The anatomy of a DQG certificate for phosphirane (C₂H₅P) with C–P at 2.6 Å, (10e, 10o)

The model geometry is Cs, with these bond lengths in Å: C1–C2 1.49; each C–P 1.86; C1–H1, C2–H4 1.09; C1–H2, C2–H3 1.09; P–H5 1.43. Angles: H1–C1–C2 118°, H2–C1–C2 118°, H5–P–C1 95°. Dihedrals: P–C1–C2–H3 −107°, H1–C1–C2–P −110°, H5–P–C1–C2 about −92°. From there C1–P and C2–P are set to 2.6 Å, with the other exactly given coordinates fixed. H is the Coulomb Hamiltonian of 10 electrons in the 10 natural orbitals of a ¹A′ CASSCF/cc-pVDZ solution, with 11 inner orbitals (8 a′, 3 a″) kept full. This finite model is defined by its integrals in double precision, and its lower bounds say nothing about the continuum.

Orbitals (Cs labels; main atomic weights):
1 (a′): σ(C–C, C–H); C 2p 36%, C 2s 35%
2 (a″): σ(C1–H1, C2–H4); H1/H4 1s 46%, C 2p 37%
3 (a′): σ(C1–C2); C 2p 80%, H1/H4 1s 14%
4 (a″): mixed; P 3p 77%, C 2p 20%
5 (a′): σ(C–P); C 2p 67%, P 3p 30%
6 (a″): mixed; C 2p 71%, P 3p 22%
7 (a′): σ*(C–P); P 3p 69%, C 2p 26%
8 (a″): σ*(C1–C2); C 2p 50%, C 2s 42%
9 (a′): σ*(C1–H1, C2–H4); H1/H4 1s 55%, C 2p 24%
10 (a″): σ*(C–C, C–H); C 2p 47%, H1/H4 1s 47%

The determinant Φ with occupations |2222200000⟩ lies at −419.2409 hartree. E is H's lowest singlet eigenvalue, in millihartree (mEh) from there, and −E will be called the correlation energy. Which spin and symmetry blocks of the D, Q and G conditions carry the lower bound, and which squares hold its slack?

Energy bounds are rounded outwards (lower ones down, upper ones up). The gaps and percentages that follow come from the printed numbers, except the channels' shares in Φ and Ψ, which are rounded to add up to 100%.

⟨H⟩ is linear in the one- and two-electron density matrices (the moments), so its minimum under conditions that every state obeys is a lower bound, here certified in interval arithmetic. The minimizing moments are called the optimum. With annihilators a, occupations n = a†a and their total N, ⟨B†B⟩ ≥ 0 for any linear combination B of monomials aa (D), a†a† (Q) or a†a (G). The moments are spin-invariant, and obey the sum rules ⟨X(N − 10)⟩ = ⟨XS_z⟩ = 0 for X = 1 or a†a. So the 10 electrons form 15 singlet and 30 triplet pairs, as do the 10 holes. The singlet operators are P(p,q) = (a_p↑a_q↓ + a_q↑a_p↓)/√2, P(p,p) = a_p↑a_p↓ and C(p,q) = (a†_p↑a_q↑ + a†_p↓a_q↓)/√2, and the triplets are represented by R(p,q) = a_p↑a_q↑ and M(p,q) = a†_p↑a_q↓. Each condition thus splits into a singlet and a triplet channel, which are matrices with a row for each operator.

Full CI (9,752 ¹A′ functions) gives a state Ψ with the leading weights |2222200000⟩ 0.856, |2221111000⟩ 0.051, |2222020000⟩ 0.016, |2220220000⟩ 0.013, |2222002000⟩ 0.011, |2220202000⟩ 0.0067 and occupations 1.982, 1.978, 1.974, 1.890, 1.869, 0.138, 0.105, 0.024, 0.021, 0.019. Ψ proves E ≤ −138.5 and is numerically exact, so a lower bound's gap to that is its own slack. DQG gives E ≥ −161.0 in 1.1 s, a gap of 22.5 mEh, or 16% of the correlation energy.

The multipliers found write H − L = Σ w B†B, with L the bound and w ≥ 0 in mEh, up to the sum rules and the spin average. So in Φ the squares add up to −L = 161 mEh. These are the largest, with the leading terms of each normalized B (all such details are uncertified).
block | terms of B that annihilate Φ | its other terms | w | ⟨B†B⟩ in Φ | product
G singlet A′ | 0.50 C(2,10) − 0.43 C(1,9) − 0.34 C(3,9) + … | 0.22 C(4,4) − 0.17 C(3,3) + 0.11 C(7,5) − 0.11 C(6,4) − 0.09 C(1,1) + … | 1066 | 0.034 | 36.2
G singlet A″ | 0.42 C(3,8) − 0.35 C(9,10) + 0.31 C(1,2) + … | 0.10 C(6,5) + 0.06 C(8,3) − 0.05 C(8,1) − 0.05 C(10,3) + 0.04 C(9,2) + … | 1584 | 0.022 | 34.8
G singlet A′ | 0.35 C(7,7) + 0.32 C(5,7) − 0.27 C(9,9) + … | 0.34 C(4,4) − 0.27 C(2,2) − 0.19 C(1,1) + 0.19 C(5,5) − 0.09 C(6,4) + … | 747 | 0.017 | 12.7
G singlet A″ | 0.61 C(2,9) − 0.43 C(1,10) − 0.38 C(3,10) + … | 0.06 C(9,2) − 0.04 C(10,3) − 0.04 C(8,1) + 0.04 C(6,5) − 0.03 C(10,1) + … | 815 | 0.0099 | 8.07
That is 57% of the sum.

In Ψ they add up to the gap, and the bound would be exact if every B annihilated Ψ. These are the largest there.
block | terms of B that annihilate Φ | its other terms | w | ⟨B†B⟩ in Ψ | product
G singlet A′ | 0.43 C(1,5) − 0.32 C(4,6) + 0.31 C(5,7) + … | −0.13 C(5,5) − 0.12 C(6,4) + 0.10 C(1,1) + 0.09 C(7,5) + 0.04 C(3,3) + … | 269 | 0.0050 | 1.35
G singlet A′ | 0.35 C(7,7) + 0.32 C(5,7) − 0.27 C(9,9) + … | 0.34 C(4,4) − 0.27 C(2,2) − 0.19 C(1,1) + 0.19 C(5,5) − 0.09 C(6,4) + … | 747 | 0.0018 | 1.34
G singlet A″ | 0.42 C(3,8) − 0.35 C(9,10) + 0.31 C(1,2) + … | 0.10 C(6,5) + 0.06 C(8,3) − 0.05 C(8,1) − 0.05 C(10,3) + 0.04 C(9,2) + … | 1584 | 0.00076 | 1.20
G singlet A′ | 0.50 C(2,10) − 0.43 C(1,9) − 0.34 C(3,9) + … | 0.22 C(4,4) − 0.17 C(3,3) + 0.11 C(7,5) − 0.11 C(6,4) − 0.09 C(1,1) + … | 1066 | 0.0010 | 1.07
That is 22% of the sum.

Each channel's share of those two sums, over all its squares before rounding, and the bound without it:
channel | rows | in Φ | in Ψ | E ≥ without it | factor on the gap
D singlet | 55 | 7% | 5% | −165.3 | ×1.19
D triplet | 45 | < 1% | 5% | −162.7 | ×1.08
Q singlet | 55 | 9% | 9% | −168.0 | ×1.31
Q triplet | 45 | < 1% | 3% | −161.3 | ×1.01
G singlet | 100 | 70% | 58% | −1313 | ×52.2
G triplet | 100 | 14% | 20% | −175.1 | ×1.63

Without the G singlet, the optimum violates G, for example on orbitals 4 [mixed] and 8 [σ*(C1–C2)]. Take B₁ = a†₈↑a₄↑ and B₂ = a†₈↓a₄↓.
rounded mean of | Ψ | optimum
B₁†B₁ = n₄↑(1−n₈↑) = n₄↑ − n₄↑n₈↑ | 0.934 | 0.001
B₂†B₂ = n₄↓(1−n₈↓) = n₄↓ − n₄↓n₈↓ | 0.934 | 0.001
B₁†B₂ = a†₄↑a₈↑a†₈↓a₄↓ = −a†₄↑a†₈↓a₈↑a₄↓ | 0.000 | −0.165
In the last column the cross term's size exceeds the Cauchy–Schwarz limit √(0.001×0.001) = 0.001. For B = B₁ + B₂, ⟨B†B⟩ = 0.001 + 0.001 − 2×0.165 = −0.328, against 1.868 in Ψ.

Without the G triplet, the optimum violates G, for example on orbitals 6 [mixed] and 7 [σ*(C–P)]. Take B₁ = a†₇↑a₆↓ and B₂ = a†₆↑a₇↓.
rounded mean of | Ψ | optimum
B₁†B₁ = n₆↓(1−n₇↑) = n₆↓ − n₆↓n₇↑ | 0.040 | 0.022
B₂†B₂ = (1−n₆↑)n₇↓ = n₇↓ − n₆↑n₇↓ | 0.024 | 0.018
B₁†B₂ = a†₆↓a₇↑a†₆↑a₇↓ = −a†₆↑a†₆↓a₇↓a₇↑ | −0.023 | −0.034
In the last column the cross term's size exceeds the Cauchy–Schwarz limit √(0.022×0.018) = 0.020. For B = B₁ + B₂, ⟨B†B⟩ = 0.022 + 0.018 − 2×0.034 = −0.028, against 0.018 in Ψ.

Without the Q singlet, the optimum violates Q, for example on orbitals 5 [σ(C–P)], 6 [mixed] and 7 [σ*(C–P)]. Take B₁ = a†₇↑a†₇↓, B₂ = a†₆↑a†₆↓ and B₃ = a†₅↑a†₅↓.
rounded mean of | Ψ | optimum
B₁†B₁ = (1−n₇↑)(1−n₇↓) = 1 − n₇↑ − n₇↓ + n₇↑n₇↓ | 0.918 | 0.913
B₂†B₂ = (1−n₆↑)(1−n₆↓) = 1 − n₆↑ − n₆↓ + n₆↑n₆↓ | 0.898 | 0.897
B₃†B₃ = (1−n₅↑)(1−n₅↓) = 1 − n₅↑ − n₅↓ + n₅↑n₅↓ | 0.032 | 0.031
B₁†B₂ = a₇↓a₇↑a†₆↑a†₆↓ = a†₆↑a†₆↓a₇↓a₇↑ | 0.023 | 0.036
B₁†B₃ = a₇↓a₇↑a†₅↑a†₅↓ = a†₅↑a†₅↓a₇↓a₇↑ | −0.105 | −0.167
B₂†B₃ = a₆↓a₆↑a†₅↑a†₅↓ = a†₅↑a†₅↓a₆↓a₆↑ | −0.124 | −0.140
For B = B₁ + B₂ + 5B₃, the last column gives ⟨B†B⟩ = 0.913 + 0.897 + 25×0.031 + 2×0.036 − 10×0.167 − 10×0.140 = −0.413, against 0.372 in Ψ.

Without the D singlet, the optimum violates D, for example on orbitals 5 [σ(C–P)], 7 [σ*(C–P)] and 8 [σ*(C1–C2)]. Take B₁ = a₅↓a₅↑, B₂ = a₇↓a₇↑ and B₃ = a₈↓a₈↑.
rounded mean of | Ψ | optimum
B₁†B₁ = n₅↑n₅↓ | 0.901 | 0.911
B₂†B₂ = n₇↑n₇↓ | 0.023 | 0.032
B₃†B₃ = n₈↑n₈↓ | 0.006 | 0.009
B₁†B₂ = a†₅↑a†₅↓a₇↓a₇↑ | −0.105 | −0.147
B₁†B₃ = a†₅↑a†₅↓a₈↓a₈↑ | −0.011 | −0.042
B₂†B₃ = a†₇↑a†₇↓a₈↓a₈↑ | 0.002 | −0.011
For B = B₁ + 4B₂ + 4B₃, the last column gives ⟨B†B⟩ = 0.911 + 16×0.032 + 16×0.009 − 8×0.147 − 8×0.042 − 32×0.011 = −0.297, against 0.501 in Ψ.

Without the D triplet, the optimum violates D, for example on orbitals 3 [σ(C1–C2)], 8 [σ*(C1–C2)] and 10 [σ*(C–C, C–H)]. Take B₁ = a₈↑a₃↑ and B₂ = a₁₀↑a₃↑.
rounded mean of | Ψ | optimum
B₁†B₁ = n₃↑n₈↑ | 0.0057 | 0.0041
B₂†B₂ = n₃↑n₁₀↑ | 0.0058 | 0.0036
B₁†B₂ = n₃↑a†₈↑a₁₀↑ | 0.0035 | 0.0047
In the last column the cross term's size exceeds the Cauchy–Schwarz limit √(0.0041×0.0036) = 0.0038. For B = B₁ − B₂, ⟨B†B⟩ = 0.0041 + 0.0036 − 2×0.0047 = −0.0017, against 0.0045 in Ψ.

Dropping a single symmetry block of G gives these lower bounds, and factors on the gap.
symmetry | rows | singlet | triplet
A′ | 50 | −557 (×18.6) | −165.9 (×1.22)
A″ | 50 | −804 (×29.6) | −173.7 (×1.56)